30 strictly correlated electrons in an exponential dot with a dome-shaped core

In the continuous plane, 30 electrons have a density ρ that is the sum of a part ∝ (1 − r²/4) for r < 2, holding 6, and a part ∝ exp(−0.4r), holding 24. Pairs at distance d repel with w = 1/d. V is the least mean repulsion of any plan, a joint distribution of the 30 positions with density ρ.

Bounds on V are rounded outwards (lower ones down, upper ones up), and percentages come from the printed numbers unless stated otherwise.

A first bound uses only ∫r²ρ = 6·(4/3) + 24·37.5 = 908. As Σ_{i<j} d² = 30Σ|r_i|² − |Σr_i|², the mean d² of the 435 pairs is at most (2/29)·908 ≈ 62.6, and since w is falling and convex in d², V is at least 435 times w at that d²: V ≥ 54.

Upper bounds. The mean number N(r) within r is 1, 2, … at r = 0.465, 0.671, 0.837, 0.986, 1.12, 1.26, 1.39, 1.53, 1.68, 1.86, 2.12, 2.40, 2.69, 2.97, 3.26, 3.56, 3.87, 4.20, 4.54, 4.90, 5.30, 5.72, 6.20, 6.73, 7.35, 8.09, 9.02, 10.3, 12.4. Cut ρ into 3000 thin annuli of equal weight, deal them into 100 equally likely configurations, optimize each one's angles and rotate it at random. Placing electrons at N(r) = t, 1 + t, 2 + t, … for 0 < t < 1 gives V ≤ 108.818, the zigzag t, 2 − t, 2 + t, 4 − t, 4 + t, … gives 108.663, and annealing the deal gives 108.586 (24 s).

Lower bounds. Suppose w ≥ g = u(r) + u(r′) + Σ_{l≤L} K_l(r, r′) cos lθ at all radii and mutual angles θ, where each kernel K_l is positive semidefinite. Summed over all pairs and self-pairs, its term is a sum of squared multipole moments, which average at least those of ρ (zero for l > 0). So V ≥ 29∫ρu + ½∬ρρK₀ − ½Σ∫ρK_l(r, r). A semidefinite program finds g in 22 radial splines, and interval arithmetic checks it everywhere, lowering it slightly where needed. Gaps to the best plan are relative to its repulsion:
L | unknowns | V ≥ | gap | time | g at r = r′ = 3.3
0 | 253 | 77.311 | 29% | 5 s | 0.151
1 | 506 | 97.016 | 11% | 13 s | 0.214 + 0.093 cos θ
2 | 759 | 103.890 | 4.3% | 14 s | 0.251 + 0.147 cos θ + 0.048 cos 2θ
3 | 1012 | 106.679 | 1.8% | 14 s | 0.275 + 0.183 cos θ + 0.077 cos 2θ + 0.026 cos 3θ
4 | 1265 | 107.825 | 0.70% | 18 s | 0.291 + 0.206 cos θ + 0.096 cos 2θ + 0.042 cos 3θ + 0.013 cos 4θ
6 | 1771 | 108.390 | 0.18% | 32 s | 0.307 + 0.233 cos θ + 0.118 cos 2θ + 0.059 cos 3θ + 0.027 cos 4θ + 0.010 cos 5θ + 0.002 cos 6θ
8 | 2277 | 108.419 | 0.15% | 53 s | 0.310 + 0.238 cos θ + 0.122 cos 2θ + 0.063 cos 3θ + 0.030 cos 4θ + 0.013 cos 5θ + 0.004 cos 6θ + 0.001 cos 7θ
12 | 3289 | 108.427 | 0.15% | 92 s | 0.310 + 0.239 cos θ + 0.122 cos 2θ + 0.063 cos 3θ + 0.030 cos 4θ + 0.013 cos 5θ + 0.004 cos 6θ + 0.001 cos 7θ
Terms of g under 0.0005 in size are left out.

So 108.427 ≤ V ≤ 108.586. What follows is uncertified. In the best plan, multipole fluctuations account for 2% of the unrounded gap (l = 0), 3% (l = 1), 3% (l = 2), 2% (l = 3), 3% (l = 4) and 2% (l = 6). The rest is any other l, w − g on the plan's pairs, and discretization.

The bound's derivative approximates the Kantorovich potential v = δV/δρ; a trap −v would balance the repulsion. The last three columns are averages over the best plan, for an electron at r and for the count within r:
r | N(r) | ρ | v − v(17) | r² × outward force | distance to nearest neighbour | count's variance
0.2 | 0.19 | 1.5 | 12.1 | 0.03 | 0.86 | 0.2
0.36 | 0.61 | 1.5 | 12.0 | 0.17 | 0.85 | 0.2
0.96 | 3.82 | 1.2 | 10.8 | 2.52 | 0.91 | 0.4
1.4 | 7.05 | 0.84 | 9.45 | 5.85 | 0.99 | 0.5
1.9 | 10.19 | 0.38 | 8.03 | 9.18 | 1.2 | 0.4
2.8 | 13.40 | 0.20 | 6.20 | 13.07 | 1.6 | 0.7
3.7 | 16.45 | 0.14 | 4.94 | 16.21 | 2.2 | 0.3
4.8 | 19.73 | 0.090 | 3.83 | 19.94 | 2.7 | 0.5
6.2 | 23.01 | 0.051 | 2.81 | 23.77 | 3.3 | 0.8
8.3 | 26.25 | 0.022 | 1.77 | 27.23 | 4.5 | 0.7
14 | 29.41 | 0.0023 | 0.370 | 29.44 | 8.4 | 0.3
17 | 29.79 | 0.00068 | 0 | 29.54 | 11 | 0.2

How closely the rounded series for g follow w at r = r′ = 3.3 (rounded and not yet lowered, they can slightly exceed it):
θ | w | L = 1 | L = 2 | L = 4 | L = 12
15° | 1.161 | 0.304 | 0.435 | 0.609 | 0.709
30° | 0.585 | 0.295 | 0.402 | 0.511 | 0.547
45° | 0.396 | 0.280 | 0.355 | 0.394 | 0.396
60° | 0.303 | 0.261 | 0.301 | 0.298 | 0.302
75° | 0.249 | 0.238 | 0.247 | 0.238 | 0.248
90° | 0.214 | 0.214 | 0.203 | 0.208 | 0.214
105° | 0.191 | 0.190 | 0.171 | 0.191 | 0.190
120° | 0.175 | 0.168 | 0.154 | 0.176 | 0.175
150° | 0.157 | 0.133 | 0.148 | 0.154 | 0.157
180° | 0.152 | 0.121 | 0.152 | 0.152 | 0.150

Each program's dual is a relaxed pair distribution. In any plan 30 + 2⟨Σ_{i<j} cos lθ⟩ is a mean square, but these distributions need to keep it nonnegative only for l ≤ L:
l | L = 1 | L = 2 | L = 4 | L = 12 | plan
1 | 0.2 | 0.2 | 0.3 | 0.1 | 0.2
2 | −823 | 0.5 | 0.5 | 1.7 | 1.8
3 | 114 | −784 | 4 | 0.6 | 1.0
4 | 850 | 144 | 1.9 | 7 | 6
5 | −104 | 68 | −572 | 3 | 5
6 | −738 | 753 | 211 | 14 | 19